The fourth gap of the optical superlattice −2 cos 2x + 6 cos 8x

An atom on the infinite line has H = −d²/dx² + V with V = −2 cos 2x + 6 cos 8x, of period π, in recoil units. Bound the gap between bands 4 and 5.

Bounds are rounded outwards (lower ones down, upper ones up). Percentages, and bounds on the gap for this V, come from the printed numbers.

V is even, so by Floquet theory gap n lies between the levels aₙ and bₙ that grow out of cos nx and sin nx. Here they are a₄ and b₄, of period π. Subdividing the period proves V ≥ v = −7.43, against −8 from the amplitudes alone.

a₄ is the third level among 1, cos 2x, cos 4x, …, where
V × 1 = −2 cos 2x + 6 cos 8x
V cos 2x = −1 − cos 4x + 3 cos 6x + 3 cos 10x
V cos 4x = −cos 2x + 3 cos 4x − cos 6x + 3 cos 12x
Twice the mean of f(H − E)g, for f and g up to cos 4x, is the matrix

  [−2E, −2, 0]
  [−2, 4 − E, −1]
  [0, −1, 19 − E]

At E = 19.07 its pivots in Gaussian elimination (exact in sign) are −38.1, −15.0 and −0.00318. As three are negative, min–max gives a₄ < 19.07. On the omitted waves H − E ≥ q² + v − E, where q ≥ 6 is the wave number. So the Schur complement is at least the matrix minus Σ uuᵀ/(q² + v − E), with u each wave's column of couplings. For the lower bound take E = 18.85:

omitted | u | denominator
cos 6x | (0, 3, −1) | 36 − 7.43 − 18.85 = 9.72
cos 8x | (6, 0, 0) | 64 − 7.43 − 18.85 = 37.72
cos 10x | (0, 3, 0) | 100 − 7.43 − 18.85 = 73.72
cos 12x | (0, 0, 3) | 144 − 7.43 − 18.85 = 117.72

The entries that change are
(1, 1): −37.7 − 36/37.72 ≈ −38.654401
(2, 2): −14.85 − 9/9.72 − 9/73.72 ≈ −15.898009
(2, 3): −1 + 3/9.72 ≈ −0.691358
(3, 3): 0.15 − 1/9.72 − 9/117.72 ≈ −0.029333

The pivots become −38.7, −15.8 and 0.000929. As only two are negative, a₄ ≥ 18.85.

b₄ is the second level among sin 2x, sin 4x, sin 6x, …, where
V sin 2x = −sin 4x − 3 sin 6x + 3 sin 10x
V sin 4x = −sin 2x − 3 sin 4x − sin 6x + 3 sin 12x
V sin 6x = −3 sin 2x − sin 4x − sin 8x + 3 sin 14x
Up to sin 6x the matrix is

  [4 − E, −1, −3]
  [−1, 13 − E, −1]
  [−3, −1, 36 − E]

At E = 13.1 its pivots are −9.10, 0.00989 and −21.5. As two are negative, b₄ < 13.1. For the lower bound take E = 13.01:

omitted | u | denominator
sin 8x | (0, 0, −1) | 64 − 7.43 − 13.01 = 43.56
sin 10x | (3, 0, 0) | 100 − 7.43 − 13.01 = 79.56
sin 12x | (0, 3, 0) | 144 − 7.43 − 13.01 = 123.56
sin 14x | (0, 0, 3) | 196 − 7.43 − 13.01 = 175.56

The entries that change are
(1, 1): −9.01 − 9/79.56 ≈ −9.12312
(2, 2): −0.01 − 9/123.56 ≈ −0.08284
(3, 3): 22.99 − 1/43.56 − 9/175.56 ≈ 22.91578

The pivots become −9.12, 0.0268 and 7.08. As only one is negative, b₄ ≥ 13.01.

So 5.75 ≤ a₄ − b₄ ≤ 6.06. With other numbers of waves in each sector:

waves | b₄ | a₄ | uncertainty/gap | time
3 | [13.017, 13.092] | [18.85, 19.07] | 5.0% | 3 ms
4 | [13.017, 13.092] | [18.908, 18.986] | 2.6% | 3 ms
5 | [13.018, 13.090] | [18.908, 18.986] | 2.5% | 2 ms
6 | [13.022148, 13.022226] | [18.908, 18.985] | 1.3% | 3 ms
7 | [13.022151, 13.022165] | [18.91323, 18.91356] | 0.0058% | 3 ms
8 | [13.022151, 13.022164] | [18.913249, 18.913264] | 0.00048% | 3 ms

The gap therefore lies in [5.891085, 5.891113].

Perturbatively, a₄ − b₄ is about twice the amplitude for scattering from wave number −4 to 4. Keeping only forward steps:
−4 → −2 → 0 → 2 → 4: (−1)×(−1)×(−1)×(−1)/(12×16×12) ≈ 0.000434
−4 → 4: 3
Twice their sum is about 6.00, which is 1.02 times the true value.

Changing one amplitude:

amplitude of cos 8x | a₄ − b₄
−6 | [−5.89, −5.88]
0 | [0.000862, 0.000863]
3 | [2.94, 2.95]
6 | [5.89, 5.90]
12 | [11.7, 11.8]
18 | [17.5, 17.6]

The change of sign proves that gap 4 closes for some amplitude between −6 and 0.